Ground-state conditions on ⟨X⟩ for the transverse-field Ising antiferromagnet on a partly bond-decorated maple-leaf lattice, J = (0.8, 0.6, 1), h = 2

Spins 1/2 with Pauli matrices X, Y, Z sit on the infinite maple-leaf lattice with an extra site on each bond of one kind. Its 2D cell has nine sites (A1 to A6, B1 to B3), and B2(−1,0) is B2 shifted by (−1,0) cells. Each cell's 18 bonds form three symmetry classes:
class 1, J₁ = 0.8: A1–A2, A1–A5, A2–A5, A3–A4, A3–A6, A4–A6 (original bonds, making triangles)
class 2, J₂ = 0.6: A1–B3, A2–B2, A3–B1, A4–B2(−1,0), A5–B1, A6–B3(0,1) (making three-site paths)
class 3, J₃ = 1: A1–A3(0,−1), A1–A4(1,0), A2–A3, A2–A6(1,0), A4–A5, A5–A6(0,−1) (original bonds, making hexagons)
H = Σ J ZᵢZⱼ − h Σ Xᵢ counts each bond once, with h = 2. Bound x(A), the mean of ⟨X⟩ over the A sites, from both sides, for every periodic state that has the least energy per site, e.

Bounds and ranges are rounded outwards (lower ends down, upper ends up). Widths and percentages come from the printed numbers.

Let z₁, z₂, z₃ be the means of ⟨ZZ⟩ over each class and x(A), x(B) those of ⟨X⟩ over each letter's sites. Then e = (8/15)z₁ + 0.4 z₂ + (2/3)z₃ − (4/3)x(A) − (2/3)x(B). A ground state is stationary, ⟨[H, O]⟩ = 0 for any local O. It is also stable, ⟨P†[H, P]⟩ ≥ 0, as no local operator P can lower its energy (Bratteli–Kishimoto–Robinson). Both conditions are linear in the state, so they survive averaging over symmetries.

Call A1 site 0 and its neighbours A2, A5, B3, A3(0,−1), A4(1,0) sites 1 to 5. Then
  [H, Z₀]/2i = 2Y₀
  [H, Y₀]/2i = −2Z₀ − 0.8 X₀Z₁ − 0.8 X₀Z₂ − 0.6 X₀Z₃ − X₀Z₄ − X₀Z₅
For P = aZ₀ + ibY₀, stability reads a²(2x(A)) + 2ab(2) + b²(2x(A) − 1.6 z₁ − 0.6 z₂ − 2z₃) ≥ 0 for all real a and b. So x(A) > 0 and, since |⟨ZZ⟩| ≤ 1, the determinant gives 2x(A)² + 4.2 x(A) ≥ 2. That alone proves x(A) ≥ 0.400.
Stationarity of Y₀Z₁, with equivalent strings merged, is
  −0.8 x(A) + 2⟨Y₀Y₁⟩ − 2z₁ − 0.8 ⟨X₀Z₁Z₂⟩ − 0.6 ⟨X₀Z₁Z₃⟩ − ⟨X₀Z₁Z₄⟩ − ⟨X₀Z₁Z₅⟩ = 0.

Any state bounds e from above. These repeat a unit along the given cell vectors, perhaps with commuting or disjoint gates on top, so that interval arithmetic can evaluate them on the infinite lattice.
optimized unit | repeated by | e ≤
27 unentangled spins | (1,2) (1,−1) | −2.0917
18 spins with 36 commuting gates exp(−iθSᶻSᶻ), one a bond, in local axes | (1,2) (1,0) | −2.1441
one 16-site, one 7-site and four 1-site clusters | (1,2) (1,−1) | −2.1327
one 16-site, one 7-site and four 1-site clusters joined by five 4-site and one 3-site gate | (1,2) (1,−1) | −2.1602

The matrix ⟨P†Q⟩ over any list of operators is positive semidefinite in every state. A ground state averaged over symmetries keeps its energy, so entries can be equated under translations and 6 point operations, and many vanish or coincide by spin symmetries and time reversal. Optimizing over the remaining entries, or moments, is a semidefinite program, whose dual certificate is verified in interval arithmetic. Lists are centred on A1 and B1, with 1 included, and reach is the sum of an operator's sites' distances from the centre, in bonds. This positivity uses X, Y, Z to reach 2 (51+27); H's own bond strings to reach 5 (48+30); other Pauli strings on bonds to reach 2 (48+16). Stability uses X, Y, Z to reach 1 (18+9); bond strings to reach 1 (45+18). The equations come from those short products O of two listed operators whose commutator needs no new moment. Each row minimizes and maximizes x(A), and also e where no trial energy is assumed.
row | constraints | moments | equations | x(A) | width, of the possible 2 | e | seconds for x(A)
1 | positivity, and e at most the unentangled state's | 1216 | 0 | 0.505 to 0.989 | 24% | ≥ −2.2017 | 1
2 | positivity, and e at most the best trial state's | 1216 | 0 | 0.624 to 0.943 | 16% | ≥ −2.2017 | 1
3 | positivity and stationarity, with no trial state | 1216 | 24 | −0.908 to 0.920 | 91% | −2.2010 to 2.3457 | 1
4 | row 3, and stability for P on one site | 1216 | 24 | 0.646 to 0.913 | 13% | −2.2010 to −2.0110 | 2
5 | row 3, and stability for sums of one-site operators | 1216 | 24 | 0.664 to 0.911 | 12% | −2.2010 to −2.0945 | 3
6 | row 5, with bond strings in those sums | 1473 | 84 | 0.728 to 0.910 | 9.1% | −2.2007 to −2.1394 | 4
7 | row 6 without stationarity | 1473 | 0 | 0.717 to 0.918 | 10% | −2.2016 to −2.1340 | 4
8 | row 6, and e at most the best trial state's | 1473 | 84 | 0.728 to 0.908 | 9.0% | ≥ −2.2007 | 5
9 | row 8 with longer lists | 3295 | 363 | 0.734 to 0.894 | 8.0% | ≥ −2.1928 | 38

Row 9 takes X, Y, Z to reach 3 (102+69); H's own bond strings to reach 6 (54+36) for positivity and X, Y, Z to reach 2 (51+27) for stability. The trial energy alone (row 2) leaves a window of 0.319, stability and stationarity alone (row 6) leave 0.182, and together (row 8) they leave 0.18. With no wavefunction at all, the conditions prove e ≤ −2.1394, which beats the unentangled state but not the best one.

The rows' certificates aren't printed. Row 9 gives the best lower bound on e, and a trial state the best upper one. So −2.1928 ≤ e ≤ −2.1602, which is 0.0685 to 0.1011 below the unentangled state's −2.0917. Diagonalizing 9 sites with periods (1,0) (0,1) gives an uncertified −2.1435, which the upper bound rules out for the infinite lattice.
The result is 0.734 ≤ x(A) ≤ 0.894, from row 9. The unentangled state has 0.728, which is ruled out, and the best trial state has 0.836. Row 8 also bounds other symmetry-averaged means:
mean | proved range
z₁ | −0.251 to −0.136
z₂ | −0.260 to −0.166
z₃ | −0.513 to −0.224
ZZ on A1–B2 (2 steps apart) | 0.078 to 0.200
ZZ on A1–A6(0,−1) (2 steps apart) | 0.050 to 0.299
ZZ on A1–B1(1,0) (3 steps apart) | −0.203 to 0.032

At other fields, row 6 needs no trial state to give:
h | x(A) | e | width of e's range, relative to its lower end
0.5 | 0.186 to 0.718 | −1.2268 to −0.6989 | 43%
1 | 0.375 to 0.809 | −1.4647 to −1.1861 | 19%
1.5 | 0.560 to 0.870 | −1.8009 to −1.6629 | 7.7%
2.5 | 0.862 to 0.936 | −2.6466 to −2.6201 | 1.0%
3 | 0.927 to 0.954 | −3.1169 to −3.1046 | 0.39%
4 | 0.967 to 0.973 | −4.0847 to −4.0809 | 0.093%